Order of two Bloch levels at K in a hexagonal lattice with space group P6̄c2

A particle in the infinite continuum has H = −∇² + V, with

V = 0.3 C₁ − 0.4 C₂ − 0.2 C₃
C₁ = sin x − sin y − sin(x − y)
C₂ = [sin x − sin y − sin(x − y)] cos 2z
C₃ = [sin(2x − y) − sin(x − 2y) − sin(x + y)] sin z

The coordinates are the phases bᵢ·r of the cell's reciprocal basis, so ∇² = ∂x² + ∂x∂y + ∂y² + 0.5∂z², with energies in units of ħ²b₁²/2m. Reciprocal vectors G = (h, j, l) have integer entries, and |G|² = h² + hj + j² + 0.5l².

At Bloch vectors ±k, with k = (1/3, 1/3, 0), sector A is odd under (x, y, z) → (−x + y, y, z + π) and (−y, −x, −z). Sector B is odd under (−y, −x, z + π) and (−y, x − y, −z + π). Bound their lowest levels, E_A and E_B, and Δ = E_B − E_A.

Bounds and percentage ranges are rounded outwards (lower limits down, upper ones up), and each term in a sum's upper bound is rounded up. Percentages, and bounds on Δ for this V, come from the printed numbers.

Term by term V ≥ −(0.3×3 + 0.4×3 + 0.2×3) = −2.7, and subdividing the cell proves V ≥ v = −1.82.

Sector A has symmetrized waves of kinetic energy 1/3, 5/6, 4/3, …, of which seven are needed.

function | kinetic energy t | mean square
f₁ = sin(2x/3 − y/3) − sin(x/3 − 2y/3) − sin(x/3 + y/3) | 1/3 | 3/2
f₂ = [cos(4x/3 − 2y/3) + cos(2x/3 − 4y/3) + cos(2x/3 + 2y/3)] sin z | 11/6 | 3/4
f₃ = cos(5x/3 − 4y/3) − cos(5x/3 − y/3) − cos(4x/3 − 5y/3) + cos(4x/3 + y/3) + cos(x/3 − 5y/3) − cos(x/3 + 4y/3) | 7/3 | 3
f₄ = [cos(5x/3 − 4y/3) + cos(5x/3 − y/3) + cos(4x/3 − 5y/3) + cos(4x/3 + y/3) + cos(x/3 − 5y/3) + cos(x/3 + 4y/3)] sin z | 17/6 | 3/2
f₅ = [cos(5x/3 − 4y/3) − cos(5x/3 − y/3) − cos(4x/3 − 5y/3) + cos(4x/3 + y/3) + cos(x/3 − 5y/3) − cos(x/3 + 4y/3)] cos 2z | 13/3 | 3/2
f₆ = [cos(7x/3 − 5y/3) + cos(7x/3 − 2y/3) + cos(5x/3 − 7y/3) + cos(5x/3 + 2y/3) + cos(2x/3 − 7y/3) + cos(2x/3 + 5y/3)] sin z | 29/6 | 3/2
f₇ = [cos(8x/3 − 4y/3) + cos(4x/3 − 8y/3) + cos(4x/3 + 4y/3)] sin z | 35/6 | 3/4

C₁f₁ = (1/2) f₃
C₂f₁ = (1/2) f₅
C₃f₁ = (1/2) f₂ − (1/2) f₄ + (1/2) f₆ − (1/2) f₇
Vf₁ = −0.1 f₂ + 0.15 f₃ + 0.1 f₄ − 0.2 f₅ − 0.1 f₆ + 0.1 f₇

So f₁ has energy θ = 1/3, and squared couplings (after normalization) w₂ = 0.1²/2 = 0.005, w₃ = 0.15²×2 = 0.045, w₄ = 0.1² = 0.01, w₅ = 0.2² = 0.04, w₆ = 0.1² = 0.01 and w₇ = 0.1²/2 = 0.005. Orthogonal to f₁, H ≥ t + v ≥ 5/6 − 1.82 = −74/75. By the Schur complement, any E below −74/75 with Σ w/(t + v − E) ≤ θ − E is a lower bound. At E = −0.99 the sum is 0.005/(301/300) + 0.045/(451/300) + 0.01/(601/300) + 0.04/(1051/300) + 0.01/(1201/300) + 0.005/(1501/300) ≤ 0.005 + 0.030 + 0.005 + 0.012 + 0.003 + 0.001 = 0.056, and θ − E = 397/300, so E_A ≥ −0.99. Temple's inequality gives nothing from f₁, since −74/75, the bound on the sector's second level, doesn't exceed θ. V averages 0 in f₃, so f₁ + u f₃ has energy (1/3 + 0.6 u + (14/3) u²)/(1 + 2 u²), and u = −0.074 gives E_A ≤ 0.32.

Sector B starts at t = 5/6, 11/6, 7/3, …, of which seven are needed.

function | t | mean square
g₁ = [cos(2x/3 − y/3) + cos(x/3 − 2y/3) + cos(x/3 + y/3)] cos z | 5/6 | 3/4
g₂ = [sin(5x/3 − 4y/3) − sin(5x/3 − y/3) + sin(4x/3 − 5y/3) − sin(4x/3 + y/3) − sin(x/3 − 5y/3) + sin(x/3 + 4y/3)] cos z | 17/6 | 3/2
g₃ = [sin(4x/3 − 2y/3) − sin(2x/3 − 4y/3) − sin(2x/3 + 2y/3)] sin 2z | 10/3 | 3/4
g₄ = [sin(5x/3 − 4y/3) + sin(5x/3 − y/3) − sin(4x/3 − 5y/3) − sin(4x/3 + y/3) − sin(x/3 − 5y/3) − sin(x/3 + 4y/3)] sin 2z | 13/3 | 3/2
g₅ = [sin(7x/3 − 5y/3) + sin(7x/3 − 2y/3) − sin(5x/3 − 7y/3) − sin(5x/3 + 2y/3) − sin(2x/3 − 7y/3) − sin(2x/3 + 5y/3)] sin 2z | 19/3 | 3/2
g₆ = [sin(5x/3 − 4y/3) − sin(5x/3 − y/3) + sin(4x/3 − 5y/3) − sin(4x/3 + y/3) − sin(x/3 − 5y/3) + sin(x/3 + 4y/3)] cos 3z | 41/6 | 3/2
g₇ = [sin(8x/3 − 4y/3) − sin(4x/3 − 8y/3) − sin(4x/3 + 4y/3)] sin 2z | 22/3 | 3/4

C₁g₁ = −(1/2) g₂
C₂g₁ = −(1/4) g₂ − (1/4) g₆
C₃g₁ = (1/4) g₃ + (1/4) g₄ + (1/4) g₅ + (1/4) g₇
Vg₁ = −0.05 g₂ − 0.05 g₃ − 0.05 g₄ − 0.05 g₅ + 0.1 g₆ − 0.05 g₇

Here θ = 5/6, and w₂ = 0.05²×2 = 0.005, w₃ = 0.05² = 0.0025, w₄ = 0.05²×2 = 0.005, w₅ = 0.05²×2 = 0.005, w₆ = 0.1²×2 = 0.02 and w₇ = 0.05² = 0.0025. E must stay below 11/6 − 1.82 = 1/75. At E = 0.01 the sum is 0.005/(301/300) + 0.0025/(451/300) + 0.005/(751/300) + 0.005/(1351/300) + 0.02/(1501/300) + 0.0025/(1651/300) ≤ 0.005 + 0.002 + 0.002 + 0.002 + 0.004 + 0.001 = 0.016, and θ − E = 247/300, so E_B ≥ 0.01. Temple fails, as 1/75 ≤ θ. V averages 0 in g₆, so g₁ + u g₆ has energy (5/6 + 0.4 u + (41/3) u²)/(1 + 2 u²), and u = −0.017 gives E_B ≤ 0.84.

So far −0.31 ≤ Δ ≤ 1.83, which leaves the order open. Now let P project on a sector's n functions of least kinetic energy, listed above or not. Ritz's upper bound ignores the rest. Schur's lower bound keeps the couplings to them, but lowers V to −1.82 among them. Aronszajn's lowers W = V + 1.82 ≥ 0 to WP(PWP)⁻¹PW, and also bounds the second level, which Temple's inequality needs.

sector | n | Ritz (upper) | Schur | Aronszajn | Temple | (upper − best lower)/splitting | time
A | 1 | 0.34 | −0.99 | −0.99 | no bound | 248% | 3 ms
A | 3 | 0.34 | −0.01 | −0.01 | no bound | 65% | 2 ms
A | 7 | 0.307 | 0.265 | 0.267 | 0.014 | 7.5% | 3 ms
A | 17 | 0.2886 | 0.2861 | 0.2862 | 0.2661 | 0.45% | 4 ms
A | 39 | 0.28702 | 0.28690 | 0.28690 | 0.28499 | 0.022% | 6 ms
A | 92 | 0.28692422 | 0.28692393 | 0.28692393 | 0.28691374 | 5.4×10⁻⁵% | 17 ms
B | 1 | 0.84 | 0.01 | 0.01 | no bound | 155% | 4 ms
B | 3 | 0.834 | 0.796 | 0.797 | 0.609 | 6.9% | 4 ms
B | 8 | 0.8284 | 0.8215 | 0.8216 | 0.7997 | 1.3% | 4 ms
B | 19 | 0.82401 | 0.82342 | 0.82343 | 0.82110 | 0.11% | 5 ms
B | 43 | 0.8235958 | 0.8235887 | 0.8235888 | 0.8235066 | 0.0013% | 10 ms

Hence 0.53666458 ≤ Δ ≤ 0.53667187, and A is lower. Among all the levels at this k (uncertified), E_A is band 3 and E_B is band 7.

First-order perturbation theory gives Δ = 0.5. Second order gives 1/3 − 0.005/1.5 − 0.045/2 − 0.01/2.5 − 0.04/4 − 0.01/4.5 − 0.005/5.5 ≈ 0.290369 for A, which is provably too high, by about 0.64% of |Δ|. For B it gives 5/6 − 0.005/2 − 0.0025/2.5 − 0.005/3.5 − 0.005/5.5 − 0.02/6 − 0.0025/6.5 ≈ 0.823778, which is provably too high, by 0.033% to 0.036% of |Δ|.

By Hellmann–Feynman, ⟨C⟩ is a level's slope in that term's amplitude. Every term has mean 0 in f₁ and g₁. The means in the converged states are uncertified, and the last column is proved.

term | mean in state A | in state B | Δ without the term
C₁ | −0.17 | −0.05 | [0.503, 0.504]
C₂ | 0.06 | −0.01 | [0.506, 0.507]
C₃ | 0.11 | 0.04 | [0.529, 0.530]